Two strictly correlated electrons in a double dot

In the continuous plane, the density ρ is a sum of normalized Gaussians ∝ exp(−a|r − R|²) with centres R on the z axis: weight 1.25 with a = 1 at z = 0 and weight 0.75 with a = 4 at z = 2. At distance d the two electrons repel with 1/d. V is the least mean repulsion of any plan, a joint distribution of their positions with density ρ.

Bounds on V are rounded outwards (lower ones down, upper ones up). Percentages come from the printed numbers.

Let s be the distance from the z axis. Each electron has ⟨z⟩ = 0.75, a variance of 1.30 in z, and ⟨s²⟩ = 0.359. The mean d² is at most 4(1.30 + 0.359), which would need a fixed centre of mass. As 1/d is falling and convex in d², V ≥ 0.388, which misses by 8.9% of V (in percentages, the best upper bound below stands for V). Independent electrons would repel by 1.10 (uncertified).

Putting them on opposite sides of the axis keeps ρ and maximizes d² = (z − z′)² + (s + s′)², which leaves a transport problem in the half-plane of (z, s). On a mesh, a plan that pairs cells gives an upper bound. A bilinear Kantorovich potential with u(r) + u(r′) ≤ 1/d everywhere gives V ≥ ∫ρu. Both allow for the curvature of 1/d, at most 2/d³, inside the cells, and for the density beyond the mesh.
cells | V ≥ | V ≤ | gap/V | time
18×6 | 0.392 | 0.433 | 9.6% | 0.2 s
30×10 | 0.4187 | 0.4279 | 2.2% | 0.3 s
48×16 | 0.42387 | 0.42657 | 0.63% | 2 s
72×24 | 0.42510 | 0.42615 | 0.25% | 19 s
108×36 | 0.42552 | 0.42598 | 0.11% | 150 s

Moving the dots, with their shapes fixed (72×24 cells):
centres | V ≥ | V ≤
0, 0.5 | 0.6710 | 0.6740
0, 1 | 0.5880 | 0.5902
0, 3 | 0.3302 | 0.3310

The rest is uncertified, from the finest mesh. For an electron at a given z, the table has the density per unit length, the mean number to its left, its partner's mean position and distance, u on and off the axis, and half the Hartree potential on the axis, which an independent partner would give. Only the potentials' slopes are comparable.
z | per length | number to the left | partner's z | distance | u, s = 0 | u, s = 0.5 | ½v_H
−1 | 0.26 | 0.10 | 1.4 | 2.6 | 0.114 | 0.104 | 0.84
−0.5 | 0.55 | 0.30 | 1.7 | 2.4 | 0.192 | 0.179 | 1.13
0 | 0.71 | 0.63 | 1.9 | 2.3 | 0.282 | 0.263 | 1.30
0.5 | 0.55 | 0.95 | 1.8 | 2.2 | 0.382 | 0.350 | 1.24
1 | 0.27 | 1.15 | −0.6 | 2.3 | 0.360 | 0.322 | 1.12
1.5 | 0.39 | 1.29 | −0.7 | 2.5 | 0.285 | 0.257 | 1.34
2 | 0.86 | 1.62 | −0.2 | 2.4 | 0.207 | 0.183 | 1.67
2.5 | 0.31 | 1.94 | 0.4 | 2.2 | 0.113 | 0.093 | 1.12

The plan has a correlation coefficient of −0.67 along the axis and −0.74 across it. Its mean d² is 5.5732, against the limit of 6.64, and d has mean 2.3564 and spread 0.14. With 1.15 electrons below z = 1, both lie on one side of it with probability 0.15; the least possible is 0.15, and independence gives 0.51.